Two atoms in a one-dimensional trap with a point barrier

Atoms A and B of masses 3 and 2 move on a continuous line, each in a harmonic trap with ħ = ω = 1, at whose centre sits a fixed point barrier C. Pairs repel by gδ(x − x′), with g(AB) = 0.5, g(AC) = 10 and g(BC) = 2. E is the lowest level of odd parity.

Bounds are rounded outwards (lower ones down, upper ones up). Gaps come from the printed numbers.

In mass-scaled coordinates this is a plane oscillator, where a pair of reduced mass μ makes a δ line of strength γ = g√μ: 0.5√(6/5) = 0.54772 for AB, 10√3 = 17.321 for AC and 2√2 = 2.8284 for BC. Each ordering fills a wedge of angle φ, with cos²φ = (6/5) × 3/3² = 2/5 (50.768°) for BAC, cos²φ = (6/5) × 2/2² = 3/5 (39.232°) for ABC and φ = 90° for ACB. Free levels are 2, 2, 4, 4, 4, 4, 6, 6, …, and hard cores on all three pairs give 1 + 180°/90.000° in ACB, so 2 ≤ E ≤ 3.

In the free states with (1, 0) and (0, 1) quanta along and across AB, √π V = 0.54772 × [[1, 0], [0, 0]] + 17.321 × [[2/5, 0.4899], [0.4899, 3/5]] + 2.8284 × [[3/5, −0.4899], [−0.4899, 2/5]] ≈ [[9.173, 7.100], [7.100, 11.524]], with eigenvalues 3.152 and 17.545, so first order estimates 2 + 3.152/√π = 3.778, beyond even the hard-core value.

Weinstein weakens each line by letting it act on only n Hermite modes. With G their free resolvent, each negative eigenvalue of 1/γ + G(ε) is a level lifted above ε. Take ε = 2.76 and the mode x exp(−x²/2), which leaves 1.26 for the motion across. On one line G = Γ(−0.38)/2Γ(0.12) = −0.24180. Between lines whose directions differ by θ, √π G = Σⱼ C(2j, j) 4⁻ʲ cos²ʲ⁻¹θ (cos²θ − 2j sin²θ)/(2j + 2 − ε):
AB and AC, θ = 50.768°: √(2/5) × [−1/0.76 − (2/5)/1.24 − (3/10)/3.24 − (4/25)/5.24 − (77/1000)/7.24 + …], so the whole series gives G = −0.63450
AB and BC, θ = 39.232°: √(3/5) × [−1/0.76 − (1/10)/1.24 − (9/40)/3.24 − (81/400)/5.24 − (2457/16000)/7.24 + …], so G = −0.67852
AC and BC, θ = 180° − 90.000°: G = 0 at a right angle.
On AB, AC and BC, 1/γ + G = [[1.82574 − 0.24180, −0.63450, −0.67852], [−0.63450, 0.05774 − 0.24180, 0], [−0.67852, 0, 0.35355 − 0.24180]], with eigenvalues −0.491, −0.0073 and 2.01. Of two free levels under 2.76, none can stay, so E ≥ 2.76. At 2.81, [[1.641, −0.611, −0.645], [−0.611, −0.127, 0], [−0.645, 0, 0.169]] lifts one of two, too few.

Rayleigh–Ritz with polynomials in each wedge's polar coordinates gives upper bounds. Gaps are relative to the shift from 2, about 0.768.
n | trial functions | lower | upper | gap | time
1 | 6 | 2.76 | 2.99 | 30% | 0.12 s
2 | 18 | 2.7675 | 2.7734 | 0.77% | 0.14 s
4 | 60 | 2.767752 | 2.767784 | 0.0042% | 0.16 s
8 | 126 | 2.7677740 | 2.7677782 | 0.00055% | 0.22 s
16 | 270 | 2.76777732 | 2.76777806 | 9.6×10⁻⁵% | 0.44 s
So 2.76777732 ≤ E ≤ 2.76777806. Eight modes give 2.674 without AB (whose trial ⟨V⟩ is 0.030), 2.079 without AC (whose trial ⟨V⟩ is 0.013) and 2.131 without BC (whose trial ⟨V⟩ is 0.193).

The same methods enclose the other low levels of this symmetry.
level | free | bounds (lower at n = 8) | all cores hard
second | 2 | [3.220481, 3.220525] | 1 + 180°/50.768° ≈ 4.546 in BAC
third | 4 | [4.569951, 4.569957] | 3 + 180°/90.000° ≈ 5.000 in ACB
fourth | 4 | [4.741646, 4.741659] | 1 + 360°/90.000° ≈ 5.000 in ACB
fifth | 4 | [4.952412, 4.952413] | 1 + 180°/39.232° ≈ 5.588 in ABC
sixth | 4 | [5.16985, 5.17002] | 3 + 180°/50.768° ≈ 6.546 in BAC

Scaling all couplings:
g(AB), g(AC), g(BC) | lower at n = 16 | upper
0.05, 1, 0.2 | 2.1615105 | 2.1615106
0.25, 5, 1 | 2.5644515 | 2.5644522
1, 20, 4 | 2.8861782 | 2.8861789
5, 100, 20 | 2.9770858 | 2.9770864